Ground state of a quantum graph with one independent loop and five Dirichlet ends

The wires are AB, AC, AD, CD, EF, BO, BO, EO, FO of length 1; DE, FG, CO of length 2. On each, the Hamiltonian is −d²/dx². At an end marked O, ψ = 0. At the vertices A to G, ψ is continuous and its outgoing slopes add up to zero. Bound the lowest level λ₁.

Bounds are rounded outwards (lower ones down, upper ones up), and the tabulated energies are rounded up. Gaps come from the printed bounds.

The total length is 15, and cutting FG would isolate a part from O, so rearrangement onto an interval with one free end gives λ₁ ≥ π²/900 ≥ 0.0109.

The torsion function w solves −w″ = 1. Its vertex values, named after the vertices, obey Σ(own − neighbour's)/ℓ = Σℓ/2, summed over a vertex's wires, of lengths ℓ:

6A − 2B − 2C − 2D = 3
−2A + 6B = 3
−2A + 5C − 2D = 4
−2A − 2C + 5D − E = 4
−D + 5E − 2F = 4
−2E + 5F − G = 4
−F + G = 2

So (A, B, C, D, E, F, G) = (1281, 578, 1342, 1470, 896, 901, 1505)/302.

wire | ℓ | w, with x from the first end | maximum | ∫w | ∫w²
AB | 1 | 1281/302 − 276x/151 − x²/2 | 4.242 at A | 3.1611 | 10.446
AC | 1 | 1281/302 + 106x/151 − x²/2 | 4.488 at x = 106/151 | 4.4260 | 19.595
AD | 1 | 1281/302 + 170x/151 − x²/2 | 4.868 at D | 4.6380 | 21.545
CD | 1 | 671/151 + 279x/302 − x²/2 | 4.870 at x = 279/302 | 4.7390 | 22.474
DE | 2 | 735/151 + 15x/302 − x²/2 | 4.869 at x = 15/302 | 8.5011 | 36.781
EF | 1 | 448/151 + 78x/151 − x²/2 | 3.100 at x = 78/151 | 3.0585 | 9.356
FG | 2 | 901/302 + 2x − x²/2 | 4.983 at G | 8.6336 | 37.980
BO | 1 | 289/151 − 427x/302 − x²/2 | 1.914 at B | 1.0403 | 1.389
BO | 1 | 289/151 − 427x/302 − x²/2 | 1.914 at B | 1.0403 | 1.389
CO | 2 | 671/151 − 369x/302 − x²/2 | 4.444 at C | 5.1104 | 16.394
EO | 1 | 448/151 − 745x/302 − x²/2 | 2.967 at E | 1.5668 | 3.190
FO | 1 | 901/302 − 375x/151 − x²/2 | 2.983 at F | 1.5751 | 3.224

For a positive function, the least value of −w″/w is a lower bound (Barta), so λ₁ ≥ 1/max w ≥ 0.2006. As a trial state, w gives λ₁ ≤ ∫w/∫w² ≈ 47.490/183.76, at most 0.2585.

Grounding one more vertex (ψ = 0 there) gives a lowest level of at most λ₂. The new torsion function peaks at 4.608 for A, 4.878 for B, 4.602 for C, 35/8 for D, 91/24 for E, 4.376 for F and 4.666 for G. With E grounded it has A = 7/2, B = 5/3, C = 11/3, D = 11/3, F = 3/2, G = 7/2 and peaks on CD, so Barta gives λ₂ ≥ 0.263.

The energy of w is 47.490/183.76 ≈ 0.25843, and its variance is 15/183.76 − 0.25843² ≈ 0.01484. Temple's bound is 0.25843 − 0.01484/(0.263 − 0.25843), which leaves nothing. Each further step solves −v″ = w and replaces w by v. The table gives its energy and variance, and Temple's bound both with λ₂ ≥ 0.263 and with λ₂ ≥ 0.354, which an exact count of levels proves.

step | upper | variance | lower, with 0.263 | with 0.354 | smaller gap/upper | time so far
1 | 0.2585 | 0.01484 | no bound | 0.1031 | 60% | <1 ms
2 | 0.2543 | 0.000104 | 0.2423 | 0.2532 | 0.43% | 2 ms
3 | 0.2541881 | 1.718×10⁻⁶ | 0.253993 | 0.254170 | 0.0071% | 3 ms
4 | 0.254186741 | 5.83×10⁻⁸ | 0.25418012 | 0.25418615 | 0.00023% | 5 ms